Diffusion coefficient of a generalized exclusion process with up to 2 particles a site

Each site of an infinite chain holds 0 to 2 particles. Strings of adjacent sites change at these rates:
10 ⇌ 01: 3 both ways
11 ⇌ 02: 1 both ways
20 ⇌ 11: 1 both ways
21 ⇌ 12: 1 both ways
In equilibrium the sites are independent, and 0, 1, 2 have probabilities 4/7, 2/7, 1/7. Particles are conserved, so there is no gap: if nothing else is conserved, hydrodynamics predicts that a wave of small wave number k relaxes at the rate Dk². Bound the Green–Kubo coefficient D.

Bounds are rounded outwards (lower ones down, upper ones up). Percentages come from the printed bounds, and the one after “at least” is rounded down.

The density is 4/7, and the particle number's variance per site is χ = 26/49. By the Varadhan–Spohn formula, Dχ is the infimum of ΣPc(d + δG)². The sum is over the forward moves, of probability P, rate c and particle displacement d, and δG is the change in any weighted count G of local patterns. G = 0 gives Dχ ≤ (8/49)(3) + (4/49) + (4/49) + (2/49) = 34/49, so D ≤ 17/13.

Upper bounds. Let N count a pattern, with * for any site. Scaling one count optimally removes b²/A, where b = ΣPc·d·δG and A = ΣPc·δG². For G = N(12) − N(21), the flux Pc splits by (d, δG) as (1, −1): 144/2401, (1, 0): 1098/2401, (1, 1): 368/2401, (1, 2): 8/343. The distinct gains from a pattern of up to 3 sites that contains no 0, alone or less its mirror image:
G | b | A | D ≤
N(12) | 24/343 | 328/2401 | 1.241
N(112) | 48/2401 | 0.06351 | 1.296
N(122) | 24/2401 | 0.02278 | 1.300
N(12) − N(21) | 48/343 | 736/2401 | 1.188
N(112) − N(211) | 96/2401 | 0.1145 | 1.282
N(122) − N(221) | 48/2401 | 0.04053 | 1.290
Together, N(12) − N(21) and N(1*2) − N(2*1) have A = [[736,−272], [−272,960]]/2401 and b = (48/343, 0). The weights −A⁻¹b = (−180/353, −51/353) remove b·A⁻¹b, and give D ≤ 1.174.

Lower bounds. Take other reversible rates a, of either sign, on the same moves, such that forward minus backward rates in a window equal h(window less its last site) − h(window less its first). Then ΣPa·δG = 0 for every G, and Cauchy–Schwarz gives Dχ ≥ (ΣPad)²/Σ(Pa²/c).
With each rule padded to 2 sites, take a = 4 for 10→01, 3 for 11→02, 3 for 20→11, −1 for 21→12. Then h = 4[1] + 3[2], where brackets test a pattern. So Dχ ≥ (54/49)²/(50/21), and D ≥ 0.9613.
With each rule padded to 4 sites, take a = 10 for 0100→0010, 11 for 0101→0011, 8 for 0102→0012, 11 for 1100→1010, 12 for 1101→1011, 9 for 1102→1012, 8 for 2100→2010, 9 for 2101→2011, 6 for 2102→2012, 5 for 0110→0020, 7 for 0111→0021, 8 for 0112→0022, 3 for 1110→1020, 5 for 1111→1021, 6 for 1112→1022, 2 for 2110→2020, 4 for 2111→2021, 5 for 2112→2022, 5 for 0200→0110, 3 for 0201→0111, 2 for 0202→0112, 7 for 1200→1110, 5 for 1201→1111, 4 for 1202→1112, 8 for 2200→2110, 6 for 2201→2111, 5 for 2202→2112, −1 for 0210→0120, 2 for 0211→0121, 2 for 1210→1120, 5 for 1211→1121, 3 for 1212→1122, 3 for 2211→2121, 1 for 2212→2122, and otherwise 0. Then h = 10[*1*] + [*11] − 2[*12] + 5[*2*] + 2[*21] + 3[*22] − [1*1] + 2[1*2] + [11*] − 4[111] − 6[112] + 2[12*] + 2[121] − 4[122] + 2[2*1] + 3[2*2] − 2[21*] − 6[211] − 2[212] + 3[22*] − 4[221] − 6[222]. So Dχ ≥ (122/49)²/(10562/1029), and D ≥ 1.138.

Optimizing over all patterns, or all such rates, within a window:
sites | independent choices of a | D ≥ | D ≤ | seconds
2 | 2 | 0.9615 | 1.188 | <0.01
3 | 2 | 0.9615 | 1.1712 | 0.01
4 | 8 | 1.139 | 1.1687 | 0.2
5 | 16 | 1.145 | 1.1682 | 1
6 | 54 | 1.1632 | – | 0.5

So 1.1632 ≤ D ≤ 1.1682, a width of 0.43% of the upper bound. The uncorrelated estimate G = 0 is too high by at least 11%. With the same rates at other densities (a on 5 sites, G on 4):
density | bound from G = 0 | D ≥ | D ≤
20/343 | 2.542 | 2.530 | 2.533
8/43 | 1.984 | 1.924 | 1.935
24/19 | 0.8919 | 0.7457 | 0.7549
180/103 | 0.8217 | 0.7714 | 0.7730